The mixture A₄B₃C in a two-dimensional trap, with Coulomb forces

Four bosons A of mass 4, three bosons B of mass 1 and one particle C of mass 6 move in ℝ², each with p²/2m + ½mx² (ħ = ω = 1). A pair at distance r has V = 0.9/r for AA, V = 0.9/r for AB, V = 0.3/r for AC, V = 0.9/r for BB and V = 0.3/r for BC. E is the ground-state energy.

Bounds, including those on the pairs' levels, are rounded outwards (lower ones down, upper ones up). The gap and its percentage come from the printed numbers.

The total mass is 16 + 3 + 6 = 25. Post's identity makes H − 1 a sum of pair terms ½wp² + ½kr² + V, with k = mm′/25 and w = (m + m′)²/(25mm′). Bazley's projection certifies their levels.
pair | number | k | w | √(wk) | first order | level ≥
AA | 6 | 16/25 | 4/25 | 0.3200 | 0.3200 + 2.2560 | 1.4777
AB | 12 | 4/25 | 1/4 | 0.2000 | 0.2000 + 1.4268 | 0.9295
AC | 4 | 24/25 | 1/6 | 0.4000 | 0.4000 + 0.8238 | 0.9924
BB | 3 | 1/25 | 4/25 | 0.08000 | 0.0800 + 1.1280 | 0.5468
BC | 3 | 6/25 | 49/150 | 0.2800 | 0.2800 + 0.4923 | 0.6467
So E ≥ 1 + 6 × 1.4777 + 12 × 0.9295 + 4 × 0.9924 + 3 × 0.5468 + 3 × 0.6467 = 28.5703.

The internal kinetic energy of A₄ and B₃ can be reshared, since any normalized mix of pᵢ − P/N, pⱼ − P′/N′ and two species' relative momentum is conjugate to r, with P and P′ their total momenta. A share s from N bosons of total mass M gives like pairs w = 4s/M, and n unlike pairs √w = Σ√(s(N − 1)²/Mn) + √((M + M′)²/25MM′n). A gives 0.66 (was 16/25) to AA, 0.12 (was 3/25) to AB and 0.22 (was 6/25) to AC; B gives 0.66 (was 16/25) to AB, 0.13 (was 3/25) to BB and 0.21 (was 6/25) to BC (1.1 s to optimize).
pair | w, rounded down | √(wk) | first order | level ≥
AA | 0.66 × 1/4 ≥ 0.16500 | 0.3250 | 0.3250 + 2.2387 | 1.4818
AB | [√(0.12 × 3/64) + √(0.66 × 1/9) + √(361/14400)]² ≥ 0.25415 | 0.2017 | 0.2017 + 1.4209 | 0.9309
AC | [√(0.22 × 9/64) + √(121/2400)]² ≥ 0.16034 | 0.3923 | 0.3923 + 0.8318 | 0.9865
BB | 0.13 × 4/3 ≥ 0.17333 | 0.08327 | 0.0833 + 1.1056 | 0.5496
BC | [√(0.21 × 4/9) + √(3/50)]² ≥ 0.30299 | 0.2697 | 0.2697 + 0.5016 | 0.6388
Now E ≥ 1 + 6 × 1.4818 + 12 × 0.9309 + 4 × 0.9865 + 3 × 0.5496 + 3 × 0.6388 = 28.5728.

From above take exp(−½Σar²), with a = 0.094 for AA, 0.032 for AB, 0.65 for AC, −0.033 for BB and 0.21 for BC. A pair has ⟨r²⟩ = R and ⟨1/r⟩ = √(π/R), where R is its resistance in a network of conductances a. Modes within A have stiffness 4 × 0.094 + 3 × 0.032 + 1 × 0.65 = 1.122 and within B have stiffness 4 × 0.032 − 3 × 0.033 + 1 × 0.21 = 0.239. Energies are rounded up.
pair | R | (1/2)a(1/m + 1/m′) | (1/2)kR | ⟨V⟩ | all such pairs
AA | 2/1.122 ≈ 1.78253 | 0.0235 | 0.5705 | 1.1949 | 10.7334
AB | (3/4)/1.122 + (2/3)/0.239 + 1/0.89112 ≈ 4.58003 | 0.0200 | 0.3665 | 0.7454 | 13.5828
AC | (3/4)/1.122 + 1/2.839 ≈ 1.0207 | 0.1355 | 0.4900 | 0.5264 | 4.6076
BB | 2/0.239 ≈ 8.368 | −0.0330 | 0.1674 | 0.5515 | 2.0577
BC | (2/3)/0.239 + 1/0.9646 ≈ 3.826 | 0.1225 | 0.4592 | 0.2719 | 2.5608
With the centre of mass, E ≤ 34.5423.

So 28.5728 ≤ E ≤ 34.5423. The gap 5.9695 is 29% of the trial state's Σ|⟨V⟩| = 20.7, and resharing gained little. Gaussians of the unrounded widths overshoot the reshared levels by totals of 1.9793 for AA, 2.5049 for AB, 0.4338 for AC, 0.5390 for BB and 0.3957 for BC, leaving 0.1168 for the trial state's extra kinetic energy and rounding.

Scaling every V gives:
V for AB | A's share to AB | Post | reshared | upper
0.18/r | 0.11 | 14.099 | 14.105 | 14.869
3.6/r | 0.12 | 61.637 | 61.637 | 82.663